Ground-state energy of soft matter in 4 dimensions with the flat-topped repulsion exp(−(r/0.9)⁶)

Identical classical particles lie in 4 dimensions at mean density 1, with the pair energy v(r) = exp(−(r/0.9)⁶). They may coincide. Bound e₀, the infimum of the energy per particle e over all periodic configurations, with any cell and any number of particles in it.

Bounds are rounded outwards (lower ones down, upper ones up). Unless stated otherwise, gaps come from the printed bounds, and shares of the gap are rounded so that they add up.

Poisson summation gives, for any smooth and rapidly falling radial h,
e = [ĥ(0) − h(0)]/2 + ½ Σ n (v − h)(r) + ½ Σ m ĥ(k),
where n is the mean number of partners at distance r, m ≥ 0 is the Bragg intensity at |k| > 0 (1 for each reciprocal vector of a lattice), and transforms use exp(−2πik·x). The first term is Cohn and Kumar's bound if h ≤ v and ĥ ≥ 0. Numerically v̂(0) = 2.923, and v̂ dips to −0.10 at k = 1.12, so h = v isn't allowed. The D₄ crystal has its first Bragg shell at 1.189, and putting that at the dip would take (1.189/1.12)⁴ = 1.3 particles per site.

The best trial crystal from a wider scan, and four of its rivals, with each pair on a site costing v(0) = 1. Both v and e use the unrounded r, and e covers all shells, with the tail bounded.
crystal | per site | first three r (n) on other sites | v(r) | e, at most
D₄ | 1 | 1.189 (24), 1.682 (24), 2.06 (96) | 0.00488, <10⁻¹², <10⁻¹² | 0.0586
A₄ | 1 | 1.156 (20), 1.636 (30), 2.003 (60) | 0.0111, <10⁻¹², <10⁻¹² | 0.1109
A₄* | 1 | 1.094 (10), 1.34 (20), 1.729 (20) | 0.0399, 1.90×10⁻⁵, <10⁻¹² | 0.200
D₄ | 2 | 1.414 (48), 2 (48), 2.449 (192) | 2.90×10⁻⁷, <10⁻¹², <10⁻¹² | 0.501
A₄ | 2 | 1.375 (40), 1.945 (60), 2.382 (120) | 2.95×10⁻⁶, <10⁻¹², <10⁻¹² | 0.501

A certificate of degree 3. With x = πr² and y = πk², the transform takes x, x², x³ times e⁻ˣ to 2 − y, 6 − 6y + y², 24 − 36y + 12y² − y³ times e⁻ʸ. So
h = (0.428 + 0.0401x + 0.0699x² − 0.0189x³) e⁻ˣ has
ĥ = (0.474 + 0.2209y − 0.1569y² + 0.0189y³) e⁻ʸ.
Interval arithmetic proves h ≤ v and ĥ ≥ 0. It's nearly tight at r = 1.23 (v = 0.001480, h = 0.001452) and k = 1.23 (ĥ = 7.6×10⁻⁵). With ĥ(0) = 0.47400 it gives e₀ ≥ 0.023.

Higher degrees, verified in the same way, with the best of five widths. Gaps are relative to the upper bound. The shells (uncertified) are the first with a weight over 0.001 in the relaxed optimum, the cheapest n, m ≥ 0 that obey Poisson's formula to that degree. No configuration need have them.
degree | x/πr² | r (n) | k (m) | lower bound | gap | seconds (for that width)
3 | 1 | 1.227 (30.4) | 1.227 (30.4) | 0.0245 | 58% | 0.03
7 | 1 | 1.207 (26.9), 1.937 (101) | 1.206 (26.9), 1.938 (101) | 0.0405 | 31% | 0.06
15 | 1 | 1.204 (26.4), 1.893 (76.9), 2.325 (95.9) | 1.204 (26.4), 1.893 (76.9) | 0.0429 | 27% | 0.08
27 | 1 | 1.204 (26.4), 1.89 (75.8), 2.307 (89.4) | 1.204 (26.4), 1.89 (75.8) | 0.0430 | 27% | 0.1
41 | 1.5 | 1.204 (26.4), 1.89 (75.7), 2.306 (89.2) | 1.204 (26.4), 1.89 (75.7) | 0.0430 | 27% | 0.3
So 0.0430 ≤ e₀ ≤ 0.0586.

The gap, from unrounded values, shell by shell in the best trial state:
shell | n or m | share of gap
r = 1.189 | 24 | 14.0%
r = 1.682 | 24 | 42.5%
r = 2.06 | 96 | 6.3%
k = 1.189 | 24 | 2.4%
k = 1.682 | 24 | 28.7%
k = 2.06 | 96 | 5.4%
Farther shells supply 0.7%.

The last h also proves e₀ ≥ 0.3698ρ − 0.3268 at every density ρ.